Weighted cluster bounds for the spinless t–V model on the square lattice with diagonal bonds at n = 2/5

Spinless fermions move on an infinite two-dimensional lattice. The bond vectors, in the lattice basis, are of two types:
  α (sides): (1,0), (0,1), with t = 1, V = 1.5
  β (diagonals): (1,1), (1,−1), with t = −0.2, V = 0.3
Each site has eight bonds.

  H = Σ_bonds [−t T_ij + V n_i n_j],

with T_ij = c†_i c_j + h.c. and n_i = c†_i c_i. There are n = 2/5 fermions per site, and e is the ground-state energy per site. How well do clusters of 2 to 14 sites bound e from below?

Bounds are rounded outwards (lower ones down, upper ones up), and a tiny safety margin can shift even round values. Unless stated otherwise, gaps and percentages come from the printed numbers.

Single bonds. Sharing each site's terms equally among its bonds writes H − μ Σ n_i, with μ = −1.6, as a sum of two-site operators h.
  α, 2 per cell: h = −T_12 + 1.5 n_1 n_2 + 0.2(n_1 + n_2). With N = 0 to 2 fermions the lowest levels are 0, −0.8 and 1.9.
  β, 2 per cell: h = 0.2 T_12 + 0.3 n_1 n_2 + 0.2(n_1 + n_2). The levels are 0, 0 and 0.7.
A cell has ⟨Σ n_i⟩ = 0.4, so e ≥ 2 × (−0.8) + 2 × (0) − 1.6 × 0.4 = −2.2400.

Upper bounds come from trial states. Uncorrelated sites, filled at random, have energy 0.576. A Hartree–Fock state in a quadrupled cell (densities that differ by up to 0.31 on equivalent sites) gives e ≤ −0.2986. Separate strips holding 17/20 of the bonds, in matrix-product states of bond dimension 120, give e ≤ −0.2980. A gap is the distance from a lower bound to −0.2986, relative to the energy 0.576 + 0.2986 = 0.8746 gained over the uncorrelated sites.

Anderson's clusters. Averaging a ground state over the lattice's symmetries keeps its energy and gives equivalent terms equal means. So if a cluster operator h has the same total coefficient, for each type of term, as one cell of H − μ Σ n_i, then e − 0.4μ = ⟨h⟩, which is at least the lowest level λ of h over all sectors of particle number. Each bound has its own best μ, and a cluster's means refer to a mixture of the lowest states of h with the right density. The table gives the lower bound on e when each total is shared equally, and when the shares are optimized. Sites are named by position, so 10 is the site at (1,0).
row | sites | shape | bonds | largest sector | equal weights | optimized | gap | seconds
(a) | 00 01 10 | triangle | 2α 1β | 3 | −1.0999 | −1.0440 | 85% | <0.1
(b) | 00 01 10 11 | complete graph | 4α 2β | 6 | −0.6201 | −0.6201 | 37% | <0.1
(c) | 00 01 02 10 11 | five triangles | 5α 3β | 10 | −0.8386 | −0.6035 | 35% | <0.1
(d) | 00 01 02 10 11 12 | eight triangles | 7α 4β | 20 | −0.6606 | −0.5622 | 30% | <0.1
(e) | 01 02 10 11 12 20 21 | ten triangles | 8α 6β | 35 | −0.6634 | −0.5185 | 25% | 0.1
(f) | 00 01 02 10 11 12 21 | ten triangles | 8α 6β | 35 | −0.6992 | −0.5181 | 25% | 0.2
(g) | 00 01 02 10 11 12 20 21 | 13 triangles | 10α 7β | 70 | −0.6515 | −0.4994 | 23% | 0.3
(h) | 00 01 02 10 11 12 20 21 22 | 16 triangles | 12α 8β | 126 | −0.5925 | −0.4849 | 21% | 0.2
(i) | 01 02 03 10 11 12 13 21 22 23 | 18 triangles | 13α 10β | 252 | −0.6392 | −0.4793 | 21% | 0.9
(j) | 00 01 02 03 10 11 12 13 20 21 22 23 | 24 triangles | 17α 12β | 924 | −0.5671 | −0.4519 | 18% | 1
(k) | 01 02 03 10 11 12 13 20 21 22 23 30 31 32 | 30 triangles | 20α 16β | 3432 | −0.5595 | −0.4370 | 16% | 6
With equal weights (c), (d), (e), (f), (g) and (i) each lose to some smaller cluster. Optimized, (e) with 7 sites beats every equal-weight row.

Number the sites as listed, from 1. Row (a) has bonds α 12 13, β 23. Its optimized weights, at μ = 0.75, round to
  h = −2(T_12 + T_13)/2 + 0.4 T_23 + 3(n_1 n_2 + n_1 n_3)/2 + 0.6 n_2 n_3 + 0.29 n_1 − 1.04(n_2 + n_3)/2.
With 0, 1, 2, … fermions the lowest levels are about 0.00, −1.344, −1.344, 2.85. The proved minimum gives e ≥ −1.3440 + 0.75 × 0.4 = −1.0440.

Row (c) has bonds α 12 14 23 25 45, β 15 24 35. Its optimized weights, at μ = 0.99, round to
  h = −0.51 T_12 − 0.43 T_14 − 0.13 T_23 − 0.48 T_25 − 0.45 T_45 + 0.26 T_15 + 0.19 T_24 − 0.05 T_35 + 0.83 n_1 n_2 + 0.54 n_1 n_4 + 0.3 n_2 n_3 + 0.77 n_2 n_5 + 0.56 n_4 n_5 + 0.33 n_1 n_5 + 0.38 n_2 n_4 − 0.11 n_3 n_5 − 0.26 n_1 − 0.37 n_2 + 0.02 n_3 − 0.15 n_4 − 0.23 n_5.
The levels are about 0.00, −1.001, −1.007, −1.002, −0.11, 2.61. The proved minimum gives e ≥ −1.0068 + 0.99 × 0.4 = −0.6108. A separate certificate, not shown, has less rounded coefficients, and its own minimum over all particle numbers gives −0.6035.

Row (d) has bonds α 12 14 23 25 36 45 56, β 15 24 26 35. Its optimized weights, at μ = 1.27, round to
  h = −1.09(T_12 + T_23 + T_45 + T_56)/4 − 0.43(T_14 + T_36)/2 − 0.48 T_25 + 0.4(T_15 + T_24 + T_26 + T_35)/4 + 1.86(n_1 n_2 + n_2 n_3 + n_4 n_5 + n_5 n_6)/4 + 0.54(n_1 n_4 + n_3 n_6)/2 + 0.6 n_2 n_5 + 0.6(n_1 n_5 + n_2 n_4 + n_2 n_6 + n_3 n_5)/4 − 0.52(n_1 + n_3 + n_4 + n_6)/4 − 0.75(n_2 + n_5)/2.
The levels are about 0.00, −0.95, −1.072, −1.072, −0.57, 0.16, 2.33. The proved minimum gives e ≥ −1.0722 + 1.27 × 0.4 = −0.5642. A separate certificate with less rounded coefficients gives −0.5622.

Row (h) has bonds α 12 14 23 25 36 45 47 56 58 69 78 89, β 15 24 26 35 48 57 59 68. In its certificate, at μ = 1.53, h is the sum over rows of the coefficient times the average of the operators.
operators | equal share | mean at equal shares (uncertified) | optimized coefficient, rounded
T_ij on α bonds, total −2:
  T_12, T_14, T_23, T_36, T_47, T_69, T_78, T_89 | 2/3 | 0.56 | −0.82
  T_25, T_45, T_56, T_58 | 1/3 | 0.16 | −1.18
T_ij on β bonds, total 0.4:
  T_15, T_35, T_57, T_59 | 1/2 | 0.18 | 0.14
  T_24, T_26, T_48, T_68 | 1/2 | 0.20 | 0.26
n_i n_j on α bonds, total 3:
  n_1 n_2, n_1 n_4, n_2 n_3, n_3 n_6, n_4 n_7, n_6 n_9, n_7 n_8, n_8 n_9 | 2/3 | 0.07 | 1.25
  n_2 n_5, n_4 n_5, n_5 n_6, n_5 n_8 | 1/3 | 0.01 | 1.75
n_i n_j on β bonds, total 0.6:
  n_1 n_5, n_3 n_5, n_5 n_7, n_5 n_9 | 1/2 | 0.03 | 0.16
  n_2 n_4, n_2 n_6, n_4 n_8, n_6 n_8 | 1/2 | 0.08 | 0.44
n_i, total −1.53:
  n_1, n_3, n_7, n_9 | 4/9 | 0.60 | −0.36
  n_2, n_4, n_6, n_8 | 4/9 | 0.28 | −0.87
  n_5 | 1/9 | 0.06 | −0.3
The levels are about 0.00, −0.80, −0.97, −1.097, −1.098, −1.095, −0.85, −0.39, 0.12, 2.07. The proved minimum gives e ≥ −1.0983 + 1.53 × 0.4 = −0.4863. A separate certificate with less rounded coefficients gives −0.4849. Equal weights let ⟨n_1⟩ exceed ⟨n_5⟩ by 0.54, and the optimum brings both to about 0.40.

Reweighting (h) gains 0.1076, or 37% of its gap at equal weights. By the unrounded bounds of separate runs, reweighting only T_ij gives 85% of that gain, only n_i gives 42% and only n_i n_j gives 21%. Reweighting all but T_ij gives 60%, all but n_i gives 93% and all but n_i n_j gives 91%.

The gap 0.1863 of (h) splits among the terms of H by the difference of their uncertified means:
term | coefficient per site | mean in the bound | in the best trial state | part of the gap
T_ij on α bonds | −2 | 0.428 | 0.368 | 0.120
T_ij on β bonds | 0.4 | 0.089 | 0.055 | −0.014
n_i n_j on α bonds | 3 | 0.075 | 0.102 | 0.081
n_i n_j on β bonds | 0.6 | 0.184 | 0.182 | −0.001

Result: −0.4370 ≤ e ≤ −0.2986, a gap of 16%. The lower bound comes from row (k), by a separate certificate that is not shown.